A static Holstein distortion of the Kondo lattice model on a branched chain with six sites per cell at n = 2/3

Spin-½ electrons move on an infinite one-dimensional lattice with sites A, B, C, D, E and F in each cell. Each site i also has a localized spin ½, labelled i′. Each cell's bonds, with the far end's cell offset in brackets, are of two types:
  α: A–C, B–C, D–F, E–F
  β: C–F, F–C(1)
Coordination numbers are 1 for A, B, D and E, and 4 for C and F.

  H = −Σ_bonds t T_ij + Σ_sites J_K S_i·S_i′,

with T_ij = Σ_σ (c†_iσ c_jσ + h.c.), n_i = n_i↑ + n_i↓ and S_i the spin at i. Here t = 1 and J_K = 1. There are n = 2/3 electrons per site, or 4 per cell, and e is the ground-state energy per site. A static distortion adds u n_i to H on A and B, and subtracts it on D and E, at an elastic cost Ku² per site, with |u| ≤ 4. For which K does the minimum of Φ = e(u) + Ku² provably lie at u ≠ 0, and where?

Bounds on e, Φ and |u| are rounded outwards (lower ones down, upper ones up), and the limits on K down; a tiny safety margin can shift even round values. Gaps come from the printed numbers.

Lower bounds come from Anderson's argument. In a symmetry-averaged state equivalent terms have equal means, so one cell of H − μ Σ n_i has the same mean as any cluster operator h with the same total coefficient for each type of term. That mean is at least the lowest level of h over all particle numbers, or the sum of these if several clusters share h. The equivalent sites are A ~ B ~ D ~ E and C ~ F. At u ≠ 0 only the symmetries that keep the distortion count, so some types split. The coefficients are optimized on the sites A0 C0 F0 (I) and D0 E0 F0 (II), and then on A0 B0 C0 D0 F0, in 0.7 s a point. Sites are named by position, so B1 is site B of cell 1. Upper bounds are from matrix-product states of bond dimension up to 56. The gap between the two is given relative to the energy 0.665 that the undistorted trial state gains over uncorrelated sites, filled at random so as to minimize just the on-site terms. At u = 0 these have energy −0.500.

At u = 0, with sites numbered from 1 as listed, the coefficients on three sites, at μ = −0.96, round to
  h on I = −4 T_12 − 2 T_23 + 4 S_1·S_1′ + 1.91 S_2·S_2′ + 0.09 S_3·S_3′ + 3.84 n_1 + 1.95 n_2 − 0.03 n_3.
  h on II = 0, so it is unused.
With 0, 1, 2, … electrons the lowest levels are about 0.00, −3.45, −5.023, −5.028, −3.53, 2.28, 11.52 on I; 0.000, 0.000, 0.000, 0.000, 0.000, 0.000, 0.000 on II. The proved minima give e ≥ [−5.0276 − 0.0001 − 0.96 × 4]/6 ≥ −1.478.

At u = 2, the coefficients on three sites, at μ = −2.07, round to
  h on I = −2 T_12 − 2 T_23 + 2 S_1·S_1′ + S_2·S_2′ + 0.76 S_3·S_3′ + 8.14 n_1 + 2.07 n_2 + 1.63 n_3.
  h on II = −2(T_13 + T_23)/2 + 2(S_1·S_1′ + S_2·S_2′)/2 + 0.24 S_3·S_3′ + 0.14(n_1 + n_2)/2 + 0.44 n_3.
The levels are about 0.00, −0.861, −0.864, 2.19, 6.04, 13.51, 23.68 on I; 0.00, −1.56, −2.67, −2.938, −2.38, −0.83, 1.16 on II. The proved minima give e ≥ [−0.8636 − 2.9383 − 2.07 × 4]/6 ≥ −2.014.

The table's other lower bounds, including all those on 5 sites, come from separate certificates that are not shown. Unless stated otherwise, what follows uses the better lower bound in each row.
u | lower bound, 3 sites | lower bound, 5 sites | upper bound | gap
0 | −1.478 | −1.310 | −1.165 | 22%
0.25 | −1.530 | −1.376 | – | –
0.5 | −1.584 | −1.432 | −1.221 | 32%
1 | −1.712 | −1.575 | −1.359 | 32%
1.5 | −1.856 | −1.731 | −1.527 | 31%
2 | −2.014 | −1.912 | −1.721 | 29%
2.5 | −2.189 | −2.121 | −1.960 | 24%
3 | −2.403 | −2.360 | −2.236 | 19%
4 | −2.904 | −2.911 | – | –

The lattice distorts if some trial state has Φ below the lower bound at u = 0:
  u = 0.5: −1.221 is too high
  u = 1: (−1.310 + 1.359)/1² proves it for K < 0.049
  u = 1.5: (−1.310 + 1.527)/1.5² proves it for K < 0.096
  u = 2: (−1.310 + 1.721)/2² proves it for K < 0.102
  u = 2.5: (−1.310 + 1.960)/2.5² proves it for K < 0.104
  u = 3: (−1.310 + 2.236)/3² proves it for K < 0.102
So u ≠ 0 for every K < 0.104. The bound from three sites would reach K < 0.084. If the trial energy at u = 0 were exact, the limit would be 0.224.

A symmetry reverses u, and e is concave in u since H is linear in it. So between grid points e lies above the chords of the lower bounds. At K = 0.083 the best trial state has Φ ≤ −2.236 + 0.083 × 3² ≤ −1.489.
range of u | slope of the chord | Φ is at least | verdict
0 to 0.25 | −0.264 | −1.371 | excluded
0.25 to 0.5 | −0.224 | −1.412 | excluded
0.5 to 1 | −0.286 | −1.492 | possible
1 to 1.5 | −0.312 | −1.545 | possible
1.5 to 2 | −0.362 | −1.580 | possible
2 to 2.5 | −0.418 | −1.603 | possible
2.5 to 3 | −0.478 | −1.615 | possible
3 to 4 | −0.544 | −1.620 | possible
Solving for the crossings, and rounding outwards, leaves 0.97 ≤ |u| ≤ 4.

At K = 0.057, u = 3 gives Φ ≤ −1.723, which leaves 2.21 ≤ |u| ≤ 4. At K = 0.2, u = 0.5 gives Φ ≤ −1.171, which leaves |u| ≤ 1.86. At K = 0.5, u = 0 gives Φ ≤ −1.165, which leaves |u| ≤ 0.87.